A one-dimensional mixture of five Bose gases with contact repulsion

Spinless particles fill an infinite line, with ħ = 1, total density 1 and pair potentials λc δ(x − x′). We bound the ground-state energy per particle, E, at λ = 0.02, 0.1, 1 and 5.

Species | Density | Mass | c with A | c with B | c with C | c with D | c with E
A (boson) | 0.4 | 1 | 8 | 4 | 0 | 2 | 2
B (boson) | 0.1 | 1 | 4 | 3 | 3 | 2 | 2
C (boson) | 0.2 | 1 | 0 | 3 | 4 | 1 | 3
D (boson) | 0.2 | 1 | 2 | 2 | 1 | 4 | 2
E (boson) | 0.1 | 1 | 2 | 2 | 3 | 2 | 2

Bounds on E and e(γ) are rounded outwards (lower ones down, upper ones up). Gaps come from the printed numbers.

A Lieb–Liniger gas of density n, inverse mass μ and coupling g has the energy density μn³e(γ)/2, with γ = g/(μn). Here e rises from γ at weak coupling to π²/3, and is enclosed from its integral equation, at the unrounded γ. The lowest state of any symmetry is bosonic, so this is a lower bound for any set of species that share μ and g. Split H into such pieces, where the μ's of those that hold a species add to at most its 1/mass, and the g's of those that hold a pair to at most its λc. The pieces' energies add to a lower bound.

λ | Piece | n | μ | g | γ | e(γ) ≥ | Energy
0.02 | ABDE | 0.8 | 0.39 | 0.04 | 0.128 | 0.10978 | 0.010960
0.02 | AB | 0.5 | 0.13 | 0.02 | 0.308 | 0.24135 | 0.001961
0.02 | CD | 0.4 | 0.33 | 0.02 | 0.152 | 0.12796 | 0.001351
0.02 | A | 0.4 | 0.48 | 0.1 | 0.521 | 0.37868 | 0.005817
0.02 | C | 0.2 | 0.67 | 0.06 | 0.448 | 0.33346 | 0.000894
0.02 | D | 0.2 | 0.28 | 0.02 | 0.357 | 0.27476 | 0.000308
So E ≥ 0.02129. Unused coupling: AB 0.02, BC 0.06, CE 0.06.
0.1 | ABDE | 0.8 | 0.42 | 0.2 | 0.595 | 0.4230 | 0.04548
0.1 | AB | 0.5 | 0.13 | 0.1 | 1.54 | 0.8778 | 0.00713
0.1 | CD | 0.4 | 0.35 | 0.1 | 0.714 | 0.4906 | 0.00549
0.1 | A | 0.4 | 0.45 | 0.5 | 2.78 | 1.292 | 0.01860
0.1 | C | 0.2 | 0.65 | 0.3 | 2.31 | 1.152 | 0.00300
0.1 | D | 0.2 | 0.23 | 0.1 | 2.17 | 1.109 | 0.00102
So E ≥ 0.0807. Unused coupling: AB 0.1, BC 0.3, CE 0.3.
1 | ABDE | 0.8 | 0.79 | 2 | 3.16 | 1.394 | 0.2819
1 | AB | 0.5 | 0.17 | 0.95 | 11.2 | 2.387 | 0.0254
1 | BC | 0.3 | 0.0364 | 0.05 | 4.58 | 1.696 | 0.0008
1 | CD | 0.4 | 0.207 | 1 | 12.1 | 2.438 | 0.0161
1 | A | 0.4 | 0.04 | 5.05 | 316 | 3.248 | 0.0042
1 | C | 0.2 | 0.7566 | 2.95 | 19.5 | 2.711 | 0.0082
1 | D | 0.2 | 0.003 | 1 | 1670 | 3.281 | 0.00004
So E ≥ 0.336. Unused coupling: AB 1.05, BC 2.95, CE 3.
5 | ABDE | 0.8 | 1 | 10 | 12.5 | 2.461 | 0.6300
5 | C | 0.2 | 1 | 20 | 100 | 3.162 | 0.0126
So E ≥ 0.642. Unused coupling: AA 30, AB 10, BB 5, BC 15, CD 5, CE 15, DD 10.

From above, a group of species shares one Lieb–Liniger wavefunction, with μ averaged over its particles and g over its pairs. Groups that overlap are independent, and add the mean field λc n n′ for each two of their species. Separate domains divide the line; n is then the density inside one, and its energy is weighted by its share.

λ | Group | Domain (share) | n | μ | g | γ | e(γ) ≤ | Energy
0.02 | A | 1 (0.82) | 20/41 | 1 | 0.16 | 0.328 | 0.25521 | 0.012146
0.02 | C | 1 (0.82) | 10/41 | 1 | 0.08 | 0.328 | 0.25521 | 0.001518
0.02 | D | 1 (0.82) | 10/41 | 1 | 0.08 | 0.328 | 0.25521 | 0.001518
0.02 | BE | 2 (0.18) | 10/9 | 1 | 0.045 | 0.0405 | 0.037148 | 0.004586
Mean field adds 0.004878, so E ≤ 0.02465.
0.1 | A | 1 (0.81) | 40/81 | 1 | 0.8 | 1.62 | 0.9103 | 0.04440
0.1 | C | 1 (0.81) | 20/81 | 1 | 0.4 | 1.62 | 0.9103 | 0.00555
0.1 | D | 1 (0.81) | 20/81 | 1 | 0.4 | 1.62 | 0.9103 | 0.00555
0.1 | BE | 2 (0.19) | 20/19 | 1 | 0.225 | 0.214 | 0.1748 | 0.01937
Mean field adds 0.02469, so E ≤ 0.0996.
1 | A | 1 (0.58) | 20/29 | 1 | 8 | 11.6 | 2.413 | 0.2295
1 | C | 1 (0.58) | 10/29 | 1 | 4 | 11.6 | 2.413 | 0.0287
1 | BDE | 2 (0.42) | 20/21 | 1 | 41/16 | 2.69 | 1.268 | 0.2300
So E ≤ 0.489.
5 | A | 1 (0.53) | 40/53 | 1 | 40 | 53.0 | 3.056 | 0.3481
5 | C | 1 (0.53) | 20/53 | 1 | 20 | 53.0 | 3.056 | 0.0435
5 | BDE | 2 (0.47) | 40/47 | 1 | 205/16 | 15.1 | 2.575 | 0.3730
So E ≤ 0.765.

Method | λ = 0.02 | λ = 0.1 | λ = 1 | λ = 5
E ≥, pieces of one species (0.05 s per λ) | 0.01248 | 0.0432 | 0.111 | 0.129
E ≥, pieces of up to two species (0.2 s) | 0.01930 | 0.0707 | 0.231 | 0.334
E ≥, pieces of up to three species (0.3 s) | 0.02039 | 0.0765 | 0.299 | 0.493
E ≥, pieces of up to four species (0.4 s) | 0.02129 | 0.0807 | 0.336 | 0.642
E ≥, pieces of up to five species (0.3 s) | 0.02129 | 0.0807 | 0.336 | 0.642
E ≤, all independent | 0.02569 | 0.1093 | 0.772 | 3.430
E ≤, one group | 0.02675 | 0.1170 | 0.673 | 1.284
E ≤, all apart | 0.04345 | 0.1795 | 0.844 | 1.381
E ≤, best grouping | 0.02465 | 0.0996 | 0.489 | 0.765
best gap/upper bound | 14% | 19% | 31% | 16%